Certified bond orders and spin correlations of 2,6-naphthoquinodimethane in the Pariser–Parr–Pople model

The molecule is C₁₂H₁₀, with the SMILES C=C1C=CC2=CC(=C)C=CC2=C1. Its 12 carbons, numbered in that order, have one π orbital each, and the 13 bonds are 1–2–…–8, 9–10–11–12, 2–12, 5–11 and 7–9. The Hamiltonian is H = −Σ tᵢⱼhᵢⱼ + U Σ nᵢ↑nᵢ↓ + Σ Vᵢⱼ(nᵢ − 1)(nⱼ − 1), where hᵢⱼ = Σσ (c†ᵢσ cⱼσ + h.c.) hops along a bond. The hopping tᵢⱼ is 2.6 eV on 1–2, 3–4, 5–6, 7–8, 9–10 and 11–12, and 2.2 eV on the other bonds, with U = 11.13 eV. The geometry is idealized as flat, with bonds of 1.4 Å, regular rings and radial bonds from the rings. The last sum has each pair of atoms once. At r Å apart, Vᵢⱼ is the Mataga–Nishimoto form U/(1 + Ur/14.4) rounded to 0.01 eV, which at the shortest distances gives 5.35 eV at 1.40 Å, 3.87 eV at 2.425 Å and 3.52 eV at 2.80 Å.

Consider the lowest state of this finite lattice model with 12 π electrons and total spin S = Sᶻ = 0, or the equal mixture if there are several. We bound its expectation values of 11 local operators X, such as h₃₄, n₁↑n₁↓ and S₃·S₄. A bond's order is ⟨hᵢⱼ⟩/2.

Bounds are rounded outwards (lower ones down, upper ones up). Ratios and percentages come from the printed numbers.

The Hückel levels are ±5.556, ±4.380, ±3.298, ±3.072, ±1.908 and ±0.657 eV, so 12 free electrons close a shell below a gap of 1.314 eV. Atom by atom, the frontier orbitals are (0.50, 0.13, −0.21, −0.16, 0.20, 0.35, −0.13, −0.50, 0.21, 0.16, −0.20, −0.35) at −0.657 eV and (0.50, −0.13, −0.21, 0.16, 0.20, −0.35, −0.13, 0.50, −0.21, 0.16, 0.20, −0.35) at 0.657 eV. A Lanczos vector of spin 0 over 853,776 determinants shows that the lowest singlet has ⟨H⟩ ≤ −23.2002 eV, against −20.6618 eV for the best determinant found, a correlation energy of 2.5384 eV. So that singlet's ⟨X⟩ lies between the least and greatest values over all moments that obey its ceiling on ⟨H⟩, make ⟨A†B⟩ a positive semidefinite matrix, and have ⟨A†Z⟩ = 0 for Z = Σnᵢ − 12 and the total Sᶻ and S⁺. They are also invariant under spin rotations, particle–hole conjugation and the symmetry (1↔8, 2↔7, 3↔9, 4↔10, 5↔11, 6↔12). A and B run over 1, cᵢσ, nᵢ, nᵢ↑nᵢ↓, cᵢ↑cᵢ↓ and the spins Sᵢ and the families below, together with adjoints, spin-rotated images and i ↔ j.

level | added | moments | ⟨H⟩ ≥ | room under the ceiling | room/correlation energy | seconds for all X
1 | nᵢ↓cᵢ↑ on the 12 atoms | 222 | −26.9020 | 3.7018 | 146% | 1.7
2 | c†ᵢσ cⱼσ′ and cᵢσ cⱼσ′ on the 13 bonds | 512 | −25.2964 | 2.0962 | 83% | 6.2
3 | Sᶻᵢcⱼ↑ + S⁻ᵢcⱼ↓ on the 13 bonds; nᵢcⱼ↑ on the 13 bonds; c†ⱼ↓cᵢ↑cᵢ↓ on the 13 bonds | 1460 | −23.9662 | 0.7660 | 30% | 42
4 | stationarity conditions, ⟨[H, A†B]⟩ = 0, true of any eigenstate, for A and B of the form cᵢ↑ or nᵢ↓cᵢ↑ | 1526 | −23.9662 | 0.7660 | 30% | 57

Each end of each interval on ⟨X⟩ has its own verified certificate.

X | free electrons | level 1 | level 2 | level 3 | level 4 | symmetry-averaged trial state
h₁₂ | 1.590 | [0.03, 1.97] | [0.40, 1.89] | [0.782, 1.769] | [0.782, 1.769] | 1.461
h₂₃ | 0.803 | [−0.27, 1.73] | [0.09, 1.53] | [0.302, 1.247] | [0.302, 1.247] | 0.692
h₂,₁₂ | 0.865 | [−0.26, 1.78] | [0.13, 1.60] | [0.335, 1.333] | [0.335, 1.333] | 0.743
h₃₄ | 1.694 | [0.21, 1.99] | [0.65, 1.92] | [1.006, 1.817] | [1.006, 1.817] | 1.552
h₄₅ | 0.839 | [−0.26, 1.77] | [0.12, 1.56] | [0.317, 1.274] | [0.317, 1.274] | 0.710
h₃₄ − h₂₃ | 0.891 | [−1.20, 2.04] | [−0.64, 1.64] | [−0.099, 1.402] | [−0.099, 1.402] | 0.860
n₁↑n₁↓ | 0.250 | [0.00, 0.37] | [0.00, 0.27] | [0.036, 0.201] | [0.036, 0.201] | 0.118
n₅↑n₅↓ | 0.250 | [0.02, 0.42] | [0.04, 0.34] | [0.091, 0.258] | [0.091, 0.258] | 0.169
S₁·S₁₂ | 0.000 | [−0.72, 0.72] | [−0.47, 0.56] | [−0.326, 0.418] | [−0.326, 0.418] | 0.071
S₂·S₃ | −0.060 | [−0.68, 0.68] | [−0.50, 0.22] | [−0.333, 0.067] | [−0.333, 0.067] | −0.096
S₃·S₄ | −0.269 | [−0.72, 0.72] | [−0.65, −0.04] | [−0.564, −0.217] | [−0.564, −0.217] | −0.429

Level 3 proves that the interaction lowers ⟨n₁↑n₁↓⟩. No level proves that bond 3–4 has a higher order than 2–3, that the interaction lowers ⟨S₃·S₄⟩, that the spins on atoms 1 and 12 are ferromagnetically correlated or that the interaction lowers ⟨n₅↑n₅↓⟩, as in the trial state. Subtracting level 4's intervals of h₃₄ and h₂₃ would give [−0.241, 1.515], 1.17 times as wide as bounding the difference itself. Stationarity narrows no interval at these digits.

A worse trial state raises the ceiling. At level 3 the interval for h₂₃ then grows like this:

ceiling raised by | room | interval | width/√room
0 | 0.7660 | [0.302, 1.247] | 1.1
0.8 | 1.5660 | [0.084, 1.427] | 1.1
2 | 2.7660 | [−0.166, 1.606] | 1.1
10 | 10.7660 | [−1.122, 1.995] | 0.95

From the first row to the third, the width goes as the room to the power 0.49, near the ½ expected if the least energy at fixed ⟨X⟩ is quadratic in ⟨X⟩.